Weighted clusters for the spin-1 Heisenberg model on the J₁–J₂ face-centred cubic lattice, J = (1, −0.2)

Spins 1 sit on the infinite J₁–J₂ face-centred cubic lattice. Its 3D cell has one site (A), and A(1,0,0) is A shifted by (1,0,0) cells. Each cell's nine bonds form two symmetry classes:
class 1, J₁ = 1: A–A(1,0,0), A–A(0,1,0), A–A(0,0,1), A–A(1,−1,0), A–A(1,0,1), A–A(0,1,1) (first neighbours, making a connected net)
class 2, J₂ = −0.2: A–A(1,1,1), A–A(1,−1,1), A–A(1,−1,−1) (second neighbours, making separate nets)
H = Σ J Sᵢ·Sⱼ counts each bond once, with ħ = 1. Bound the ground-state energy per site, e.

Bounds are rounded outwards (lower ones down, upper ones up), and a tiny safety margin can shift even round values. Gaps and percentages come from the printed numbers.

Let c₁, c₂ be the means of ⟨S·S⟩ over each class. Then e = 6c₁ − 0.6 c₂. Adding angular momenta shows −c₂ ≥ −1 on a bond and 6c₁ ≥ −4 on a tetrahedron (A, A(1,0,0), A(0,1,0), A(0,0,−1)). Multiplying by 0.6 and 1 and summing gives e ≥ −4.6000.

Any state bounds e from above. These repeat a unit along the given cell vectors, perhaps with commuting or disjoint gates on top, so that interval arithmetic can evaluate them on the infinite lattice.
optimized unit | repeated by | e ≤
two unentangled spins | (1,0,0) (1,−1,1) (0,1,1) | −2.6 + 10⁻⁶
two spins with 18 commuting gates exp(−iθSᶻSᶻ), one a bond, in local axes | (1,0,0) (1,−1,1) (0,1,1) | −2.9039
one 10-site cluster | (2,−1,−1) (1,0,2) (0,2,0) | −2.7579
one 10-site cluster joined by three 3-site gates | (2,−1,−1) (1,0,2) (0,2,0) | −2.8275

For Anderson's cluster bound, spread one cell's total couplings, 6 for c₁ and −0.6 for c₂, over the matching terms in a cluster, to make an operator W. Averaged over its symmetry copies, ⟨W⟩ = e in the ground state, so e ≥ λ for its lowest eigenvalue λ. The weights can be tuned, and other terms added with weights that cancel over equivalent places, since neither changes that average. These are six of 44 clusters tried with tuned weights, each the best trade-off of bound and simplicity in its size range, except III, picked as a weaker contrast:
I, a tetrahedron: A, A(1,0,0), A(0,0,−1), A(0,−1,−1)
II, a tetrahedron with one of its 36 neighbours: A, A(1,0,0), A(0,0,−1), A(0,−1,−1), A(−1,0,−1)
III, a 6-site simplex: A, A(1,0,0), A(0,0,−1), A(1,−1,0), A(0,−1,−1), A(1,−1,−1)
IV, a 5-site simplex with two of its 38 neighbours: A, A(1,0,0), A(0,0,−1), A(1,−1,0), A(0,−1,−1), A(0,−1,0), A(−1,0,−1)
V, A with seven of its 18 neighbours: A, A(−1,0,0), A(0,1,1), A(0,−1,−1), A(0,−1,0), A(0,0,1), A(−1,1,0), A(−1,0,−1)
VI, a tetrahedron with six of its 36 neighbours: A, A(1,0,0), A(0,0,−1), A(0,−1,−1), A(1,−1,0), A(1,−1,−1), A(0,1,0), A(−1,0,−1), A(2,−1,0), A(1,−2,−1)

The table has certified lower bounds on e, with the number of free weights in brackets. The gap is from a row's best bound to the best trial state's energy, relative to that energy's magnitude, 2.9039.
cluster | sites | bonds by class | equal weights | tuned weights | added pair terms | added four-site terms | gap | seconds
I | 4 | 5+1 | −6.6001 | −5.5091 (1) | −5.1768 (2) | none free | 78% | <0.1
II | 5 | 8+1 | −5.1001 | −4.1992 (4) | −4.1840 (8) | −4.1464 (9) | 43% | 0.2
III | 6 | 12+3 | −5.1001 | none free | none free | none free | 76% | 0.2
IV | 7 | 14+3 | −4.6166 | −3.7964 (9) | −3.7468 (20) | −3.6248 (52) | 25% | 2
V | 8 | 17+4 | −4.5717 | −3.7198 (6) | −3.6847 (14) | −3.5477 (36) | 22% | 3
VI | 10 | 24+5 | −3.8738 | −3.5860 (6) | −3.5822 (14) | not run | 23% | 9
On V, tuned weights close 51% of the gap from −4.5717, added pair terms 2.1% and added four-site terms 8.2%. The 5 sites of II beat the 6 of III by 0.9537.

Number the sites of VI from 1 to 10. Each row's terms share its weight evenly.
for | terms | equal weight | mean in a ground state of that W | tuned weight
c₁ | 1–2, 1–4, 2–3, 2–5, 2–6, 3–4, 4–5, 4–6 | 2 | −0.640 | 2.21
c₁ | 1–3, 5–6 | 0.5 | 0.681 | 0.73
c₁ | 1–5, 3–6 | 0.5 | −0.616 | 0.37
c₁ | 1–7, 1–8, 3–7, 3–8, 5–9, 5–10, 6–9, 6–10 | 2 | −1.061 | 1.8
c₁ | 2–7, 2–9, 4–8, 4–10 | 1 | −0.156 | 0.89
c₂ | 1–6, 3–5 | −0.24 | 0.002 | −0.41
c₂ | 2–4 | −0.12 | 0.947 | −0.25
c₂ | 7–8, 9–10 | −0.24 | 0.975 | 0.06
Equal weights let c₁ be −1.061 on 1–7 but 0.681 on the equivalent 1–3. Tuning gives these two terms the weights 0.23 and 0.37, and both means become −0.512 in a mixture of the tuned W's lowest states. For total Sᶻ = 0, 1, 2, 3, 4, W's lowest levels are −3.5866, −3.5866, −3.5866, −3.4953, −3.1566, and no other sector goes below the least of them. With these rounded weights, interval Cholesky factorization proves W ≥ −3.5867, so e ≥ −3.5867. The table's −3.5860 comes from a separate certificate, with the weights tuned to seven decimals.

That optimum still tells apart operators that the lattice makes equivalent. Added terms equalize the set below, the best of up to four tried, using four of the eight further free weights.
added terms | mean beforehand | weight
(S·S)² on 1–2, 1–4, 2–3, 2–5, 2–6, 3–4, 4–5, 4–6 | 1.770 | 0.034
(S·S)² on 1–3, 5–6 | 1.879 | 0.058
(S·S)² on 1–5, 3–6 | 1.763 | −0.05
(S·S)² on 1–7, 1–8, 3–7, 3–8, 5–9, 5–10, 6–9, 6–10 | 1.764 | −0.022
(S·S)² on 2–7, 2–9, 4–8, 4–10 | 1.797 | −0.02
The eight earlier weights are now 2.234, 0.799, 0.322, 1.786, 0.859, −0.405, −0.25, 0.055. With this rounding, W ≥ −3.5829, so e ≥ −3.5829, a gain of 0.0038. The table's −3.5822 comes from a separate certificate, with all 14 free weights tuned to seven decimals.

The best lower bound is the table's entry for V with added four-site terms, whose certificate isn't printed. So −3.5477 ≤ e ≤ −2.9039, which is 0.3039 to 0.9477 below the unentangled state's −2.6.
uncertified mean | optimum of cluster V | best trial state | difference × coefficient in e
c₁ | −0.5027 | −0.3900 | 0.6762
c₂ | 0.8859 | 0.9401 | −0.0325
The last column adds up to 0.6437, which differs from cluster V's gap of 0.6438 owing to rounding.

Retuning cluster V, without added terms, at other values of J₂ gives these bounds, beside its uncertified means:
J₂ | e ≥ | c₁ | c₂
−0.8 | −5.3773 | −0.51 | 0.97
−0.6 | −4.8017 | −0.52 | 0.95
−0.4 | −4.2428 | −0.53 | 0.91
0 | −3.2743 | −0.55 | 0.63
0.2 | −3.0104 | −0.52 | 0.22
0.6 | −3.4304 | −0.36 | −0.71
Used as a trial state at another J₂, the original ground state has energy e + (3c₂)(J₂ + 0.2), which can't be below that row's bound. Since e ≤ −2.9039, J₂ = 0.2 gives c₂ ≥ (−3.0104 + 2.9039)/1.2 ≥ −0.089.